Orientation of ¹³³Cs⁷⁹Br in 8 kV/cm and 6 GW/cm²

Treat ¹³³Cs⁷⁹Br as a rigid linear rotor with B = 1.036 GHz. A static field of 8 kV/cm acts on its dipole of 11.02 D, and a nonresonant laser of 6 GW/cm², polarized along that field, acts on its polarizability anisotropy of 5 Å³ (B3LYP/def2-TZVPPD). The coupling is 0.5034 GHz per D·kV/cm and 0.3163 GHz per Å³·GW/cm². In units of B, rounded, with constants dropped and nuclear spin ignored,

H = J² − 42.8 cos θ − 9.16 cos²θ,

where θ is the angle between axis and field. The angular momentum J has projection M = 2 on the field. Bound the lowest energy E in this sector, and its ⟨cos θ⟩. All claims are about this model, not about experiment.

Bounds, including derived ones and the tabulated min U and max U, are rounded outwards (lower ones down, upper ones up). Slacks come from the printed numbers.

Put c = cos θ and write the state's θ dependence as (1 − c²)f(c). Then H takes f to −(1 − c²)f″ + 6cf′ + (6 − 42.8c − 9.16c²)f. Dropping the derivatives gives E ≥ −45.96, from c = 1. The field-free state f = 1 has ⟨c⟩ = 0 and ⟨c²⟩ = 1/7, so E ≤ 4.70.

For f = exp(∫W dc) the local energy is

U = 6 − 42.8c − 9.16c² + 6cW − (1 − c²)(W′ + W²),

and Barta's inequalities put E between its least and greatest values on [−1, 1]. The least is concave in W, so finding a good polynomial W is a convex problem.

W = 4.5 gives U = −14.25 − 15.8c + 11.09c², with minimum −19.878 at c = 0.71.

W = 4.928 − 0.539c gives U ≈ −17.74618 − 7.91962c + 11.06166c² − 5.31238c³ + 0.29052c⁴, with minima −19.6278 at c = 0.64 and −19.6260 at c = 1.

W = 5.1174 − 0.9798c + 0.261c² gives U ≈ −19.207983 − 2.589543c + 6.537892c² − 7.428601c³ + 3.56317c⁴ − 0.511456c⁵ + 0.068121c⁶, with minima −19.58924 at c = 0.47 and −19.58915 at c = 0.82.

In the table, Ritz's upper bound uses a polynomial f of one degree more than W. Degree 25 gives E ≤ −19.58547342, which is 24.3 below the field-free state's energy. Slack is the distance from min U up to that bound, relative to 24.3. The moments are those of the dual optimum, an uncertified distribution on the lowest points of U.

degree of W | min U | slack | max U | Ritz | ⟨c⟩ | ⟨c²⟩ | time
0 | −19.88 | 1.2% | 13 | −9 | 0.720 | 0.519 | 30 ms
1 | −19.628 | 0.18% | 7 | −15.9 | 0.714 | 0.533 | 50 ms
2 | −19.5893 | 0.016% | 2 | −18.5 | 0.714 | 0.535 | 70 ms
3 | −19.58622 | 0.0031% | −2 | −19.38 | 0.714 | 0.535 | 100 ms
5 | −19.585502 | 0.00012% | −7 | −19.5827 | 0.714 | 0.535 | 200 ms
7 | −19.5854752 | 7.3×10⁻⁶% | −11.5 | −19.585462 | 0.714 | 0.535 | 300 ms

The state of degree 25 has ⟨c⟩ = 0.714 and ⟨c²⟩ = 0.535. Altogether −19.5854752 ≤ E ≤ −19.58547342, or about −20.29 GHz for ¹³³Cs⁷⁹Br. Barta's lower bound is closer than Ritz's upper one in every row. The constant W = 42.8/6 would make U flat, and the bound exact, if the cos²θ coupling were W² ≈ 50.9 in place of 9.16.

E is concave in the coupling x = 42.8 of cos θ, with slope −⟨cos θ⟩. Lower bounds on either side (each from its own W), with the Ritz bound at x (rounded up), therefore enclose the slope. W of degree 0 gives E ≥ −12.82 at x = 32.8 and E ≥ −27.21 at 52.8, so (−12.82 + 19.58)/10 ≤ ⟨cos θ⟩ ≤ (−19.58 + 27.21)/10, or 0.676 ≤ ⟨cos θ⟩ ≤ 0.763. W of degree 1 gives E ≥ −12.64 at x = 32.8 and E ≥ −26.9 at 52.8, so (−12.64 + 19.58)/10 ≤ ⟨cos θ⟩ ≤ (−19.58 + 26.9)/10, or 0.694 ≤ ⟨cos θ⟩ ≤ 0.732. W of degree 7 gives E ≥ −19.5640605 at x = 42.77 and E ≥ −19.6068923 at 42.83, so (−19.5640605 + 19.5854734)/0.03 ≤ ⟨cos θ⟩ ≤ (−19.5854734 + 19.6068923)/0.03, or 0.71376 ≤ ⟨cos θ⟩ ≤ 0.71397. The mean dipole of ¹³³Cs⁷⁹Br along the field is between 7.8656 and 7.8680 D.

Gaps and ratios use the printed bounds unless stated. Intermediate decimals and uncertified values are each rounded from full precision. The final lower bound is the table's at degree 7.